A ladder of bounds on the lowest ¹A₁, ³B₂ and ¹B₂ levels of Li₂⁴⁺ beside two charges −1 (square, R = 0.8 bohr)

Two electrons move in the continuum around fixed point charges: Li(1), Li(2), X(1) and X(2) go round a square of side R, where R = 0.8. In atomic units Ĥ = h₁ + h₂ + 1/r₁₂, with h = −∇²/2 − 3/r_Li(1) − 3/r_Li(2) + 1/r_X(1) + 1/r_X(2). Energies omit the Coulomb energy among the centres, −2·3/0.8 + 1/0.8 + 9/0.8 − 2·3/1.1314 ≈ −0.303. The point group is C2v, with Li(1) at (0, 0.40, 0.20), Li(2) at (0, −0.40, 0.20), X(1) at (0, −0.40, −0.60) and X(2) at (0, 0.40, −0.60). In each of the sectors ¹A₁ (totally symmetric), ³B₂ (transforming like y) and ¹B₂, the levels are E₀ ≤ E₁ ≤ …, with each multiplet counted once. Enclose E₀.

Bounds are rounded outwards (lower ones and ρ down, upper ones up). Percentage gaps come from the printed numbers.

The simplest bound drops the negative charges, which only repel the electrons, and unites the other centres. With the hydrogen-like g_A = −∇²/2 − 6/r_A, h ≥ (1/2)g_Li(1) + (1/2)g_Li(2), so dropping the electrons' own repulsion and filling each g's shells gives at least −36 for singlets (1s²) and −22.5 for triplets (1s 2s). The states of h below −0.376 are counted by the eigenvalues above 1 of its Birman–Schwinger kernel. Expanding that in 2024 Sturmians, with a bound on the rest, shows that eigenvalue number 32 is at most 0.983, so there are only 31: 13×a₁ + 8×b₂ + 7×b₁ + 3×a₂. Gaussian orbitals |i⟩ approximate those, and 3×a₁ + b₁ + a₂ + 2×b₂ more allow for correlation. Bounds on their residuals prove h ≥ Σ eᵢ|i⟩⟨i| − 0.376(1 − P), where P projects on all 38. These are the main ones used below, with their radius about the centre of |charge|, their mean inverse distance from each kind of centre (which shows where they sit) and their e:

orbital | √⟨r²⟩ | ⟨1/r_Li(1)⟩ | ⟨1/r_X(1)⟩ | e
1a₁ | 0.630 | 2.30 | 1.03 | −7.025
1b₂ | 0.820 | 2.13 | 0.96 | −4.247
2a₁ | 1.64 | 0.89 | 0.60 | −2.132
3a₁ | 1.8 | 0.74 | 0.70 | −1.567
2b₂ | 2.4 | 0.63 | 0.45 | −1.300
3b₂ | 2.8 | 0.45 | 0.45 | −0.888
4b₂ | 4.8 | 0.32 | 0.25 | −0.652

¹A₁ has 16·17/2 (a₁⊗a₁) + 10·11/2 (b₂⊗b₂) + 8·9/2 (b₁⊗b₁) + 4·5/2 (a₂⊗a₂) = 237 configurations. ³B₂ has 16·10 (a₁⊗b₂) + 8·4 (b₁⊗a₂) = 192 configurations. ¹B₂ has 16·10 (a₁⊗b₂) + 8·4 (b₁⊗a₂) = 192 configurations. Without repulsion a configuration has its bare energy, the sum of its e. A state with an electron outside P is only known to lie above −7.025 − 0.376 = −7.401, a ceiling on every bound from these orbitals. Bazley's projection restores part of the repulsion: by Cauchy–Schwarz, 1/r₁₂ is at least the operator that is (Q r₁₂ Q)⁻¹ on a set Q of configurations and 0 elsewhere, so that replacement lowers every level.

Alone in Q, a configuration is lifted by 1/⟨r₁₂⟩, which is less than its true ⟨1/r₁₂⟩, while the others stay at their bare energies. The lowest few are:

sector | configuration | bare | ⟨r₁₂⟩ | bare + 1/⟨r₁₂⟩ | ⟨1/r₁₂⟩
¹A₁ | (1a₁)² | −7.025 − 7.025 = −14.050 | 0.7435 | −12.71 | 1.78
¹A₁ | 1a₁ 2a₁ | −7.025 − 2.132 = −9.157 | 1.435 | −8.46 | 0.945
¹A₁ | 1a₁ 3a₁ | −7.025 − 1.567 = −8.592 | 1.761 | −8.02 | 0.766
¹A₁ | (1b₂)² | −4.247 − 4.247 = −8.494 | 0.9836 | −7.48 | 1.47
³B₂ | 1a₁ 1b₂ | −7.025 − 4.247 = −11.272 | 1.066 | −10.33 | 1.08
³B₂ | 1a₁ 2b₂ | −7.025 − 1.300 = −8.325 | 2.255 | −7.88 | 0.535
³B₂ | 1a₁ 3b₂ | −7.025 − 0.888 = −7.913 | 2.669 | −7.54 | 0.447
³B₂ | 1a₁ 4b₂ | −7.025 − 0.652 = −7.677 | 4.487 | −7.45 | 0.286
¹B₂ | 1a₁ 1b₂ | −7.025 − 4.247 = −11.272 | 0.6914 | −9.83 | 2.00
¹B₂ | 1a₁ 2b₂ | −7.025 − 1.300 = −8.325 | 2.246 | −7.88 | 0.598
¹B₂ | 1a₁ 3b₂ | −7.025 − 0.888 = −7.913 | 2.667 | −7.54 | 0.454
¹B₂ | 1a₁ 4b₂ | −7.025 − 0.652 = −7.677 | 4.485 | −7.45 | 0.306

With Q made of all configurations of the lowest orbitals (17 s in all), each sector's first two levels are bounded as follows:

orbitals | size of Q in ¹A₁ | E₀ ≥ | E₁ ≥ | size of Q in ³B₂ | E₀ ≥ | E₁ ≥ | size of Q in ¹B₂ | E₀ ≥ | E₁ ≥
1 | 1 | −12.706 | −9.157 | 0 | −11.272 | −8.325 | 0 | −11.272 | −8.325
2 | 2 | −12.652 | −9.157 | 1 | −10.334 | −8.325 | 1 | −9.826 | −8.325
3 | 3 | −12.648 | −9.157 | 1 | −10.334 | −8.325 | 1 | −9.826 | −8.325
4 | 5 | −12.631 | −8.592 | 2 | −10.329 | −8.325 | 2 | −9.823 | −8.325
6 | 10 | −12.618 | −8.441 | 6 | −10.316 | −7.913 | 6 | −9.794 | −7.913
9 | 20 | −12.614 | −8.423 | 11 | −10.313 | −7.913 | 11 | −9.790 | −7.913
13 | 34 | −12.612 | −8.421 | 21 | −10.312 | −7.871 | 21 | −9.790 | −7.852
31 | 161 | −12.604 | −8.414 | 125 | −10.306 | −7.859 | 125 | −9.776 | −7.839
34 | 187 | −12.557 | −8.382 | 144 | −10.288 | −7.858 | 144 | −9.755 | −7.838
38 | 237 | −12.485 | −8.366 | 192 | −10.239 | −7.842 | 192 | −9.597 | −7.808

For a normalized ψ of K symmetrized correlated Gaussians, λ = ⟨Ĥ⟩ is an upper bound and r = (Ĥ − λ)ψ is the residual. If λ < ρ ≤ E₁, then (Ĥ − E₀)(Ĥ − ρ) ≥ 0, which gives Temple's E₀ ≥ λ − ‖r‖²/(ρ − λ). Even with half its kinetic energy, h is certified to stay above −12.1. So with T the electrons' kinetic energy and any s > 0, Ĥ + c ≥ (T + s)/2 for c = 24.2 + s/2. Dividing the product by Ĥ + c discounts the residual's short wavelengths, and gives the weighted bound E₀ ≥ λ − μ(ρ + c)/(ρ − λ) for a certified μ ≥ 2⟨r|(T + s)⁻¹|r⟩. Both norms are rounded up far enough to cover the rounding of λ.

¹A₁ has ρ = −8.366, s = 5 and c = 26.7:

K | λ | ‖r‖² | μ | Temple's bound | weighted bound | seconds
4 | −12.258 | 31.5 | 0.194 | −20.36 | −13.172 | 0.07
8 | −12.315 | 21.3 | 0.0720 | −17.71 | −12.650 | 0.2
16 | −12.3405 | 9.54 | 0.0141 | −14.75 | −12.4056 | 0.4
32 | −12.34556 | 4.56 | 0.00201 | −13.50 | −12.35483 | 1
64 | −12.34624 | 1.98 | 0.000285 | −12.844 | −12.34756 | 3.1
128 | −12.346331 | 0.801 | 3.25×10⁻⁵ | −12.548 | −12.346481 | 11
256 | −12.3463405 | 0.390 | 4.37×10⁻⁶ | −12.4444 | −12.3463607 | 45

In the last row ρ − λ = 3.9803405, so the weighted bound subtracts 4.37×10⁻⁶·18.334/3.9803405 ≤ 0.0000202.

³B₂ has ρ = −7.842, s = 5 and c = 26.7:

K | λ | ‖r‖² | μ | Temple's bound | weighted bound | seconds
4 | −10.065 | 34.0 | 0.217 | −25.4 | −11.906 | 0.07
8 | −10.150 | 19.8 | 0.0593 | −18.73 | −10.635 | 0.2
16 | −10.174 | 10.6 | 0.0129 | −14.72 | −10.279 | 0.3
32 | −10.1790 | 5.33 | 0.00229 | −12.46 | −10.1975 | 1.0
64 | −10.17988 | 1.90 | 0.000283 | −10.993 | −10.18217 | 3.2
128 | −10.179977 | 0.988 | 4.05×10⁻⁵ | −10.603 | −10.180304 | 11
256 | −10.1799892 | 0.384 | 7.34×10⁻⁶ | −10.345 | −10.1800485 | 46

In the last row ρ − λ = 2.3379892, so the weighted bound subtracts 7.34×10⁻⁶·18.858/2.3379892 ≤ 0.0000593.

¹B₂ has ρ = −7.808, s = 5 and c = 26.7:

K | λ | ‖r‖² | μ | Temple's bound | weighted bound | seconds
4 | −9.277 | 31.4 | 0.248 | −30.7 | −12.467 | 0.07
8 | −9.371 | 19.2 | 0.0881 | −21.7 | −10.436 | 0.1
16 | −9.404 | 11.3 | 0.0213 | −16.49 | −9.657 | 0.3
32 | −9.4129 | 6.06 | 0.00466 | −13.19 | −9.4678 | 0.8
64 | −9.41467 | 2.74 | 0.000566 | −11.13 | −9.42133 | 2.9
128 | −9.414857 | 1.02 | 8.07×10⁻⁵ | −10.050 | −9.415806 | 11
256 | −9.414883 | 0.424 | 1.13×10⁻⁵ | −9.679 | −9.415016 | 44

In the last row ρ − λ = 1.606883, so the weighted bound subtracts 1.13×10⁻⁵·18.892/1.606883 ≤ 0.000133.

Here are the lower bounds together. In brackets is each one's gap to the best upper bound, relative to the ionization energy (the ion's ground energy, from a separate trial function, less this level's upper bound: −7.005 + 12.346 = 5.341 for ¹A₁, −7.005 + 10.179 = 3.174 for ³B₂, −7.005 + 9.414 = 2.409 for ¹B₂).

method | ¹A₁ | ³B₂ | ¹B₂
united positive centres | −36 (443%) | −22.5 (388%) | −36 (1104%)
bare | −14.050 (32%) | −11.272 (34%) | −11.272 (77%)
Bazley, one configuration | −12.706 (6.7%) | −10.334 (4.9%) | −9.826 (17%)
Bazley, 38 orbitals | −12.485 (2.6%) | −10.239 (1.9%) | −9.597 (7.6%)
Temple | −12.4444 (1.8%) | −10.345 (5.2%) | −9.679 (11%)
weighted | −12.3463607 (0.00038%) | −10.1800485 (0.0019%) | −9.415016 (0.0055%)
E₀ ∈ | [−12.3463607, −12.3463405] | [−10.1800485, −10.1799892] | [−9.415016, −9.414883]

³B₂ − ¹A₁ is in [2.1662920, 2.1663715], and the first row whose bound on ³B₂ proves that order is "bare". ¹B₂ − ¹A₁ is in [2.9313245, 2.9314777], and the first row whose bound on ¹B₂ proves that order is "bare". The lowest triplet is ³B₂, as the same methods give ³A₁ ≥ −8.442, ³B₁ ≥ −8.391 and ³A₂ ≥ −7.585. The last trial functions have these means, which are not bounds (Σ runs over the electrons, and equivalent centres are averaged):

state | kinetic energy | r₁₂ | 1/r₁₂ | Σ1/r_Li(1) | Σ1/r_X(1)
¹A₁ | 8.675 | 0.827 | 1.560 | 4.443 | 2.039
³B₂ | 10.643 | 1.12 | 1.025 | 4.297 | 1.967
¹B₂ | 9.244 | 0.855 | 1.632 | 4.023 | 1.924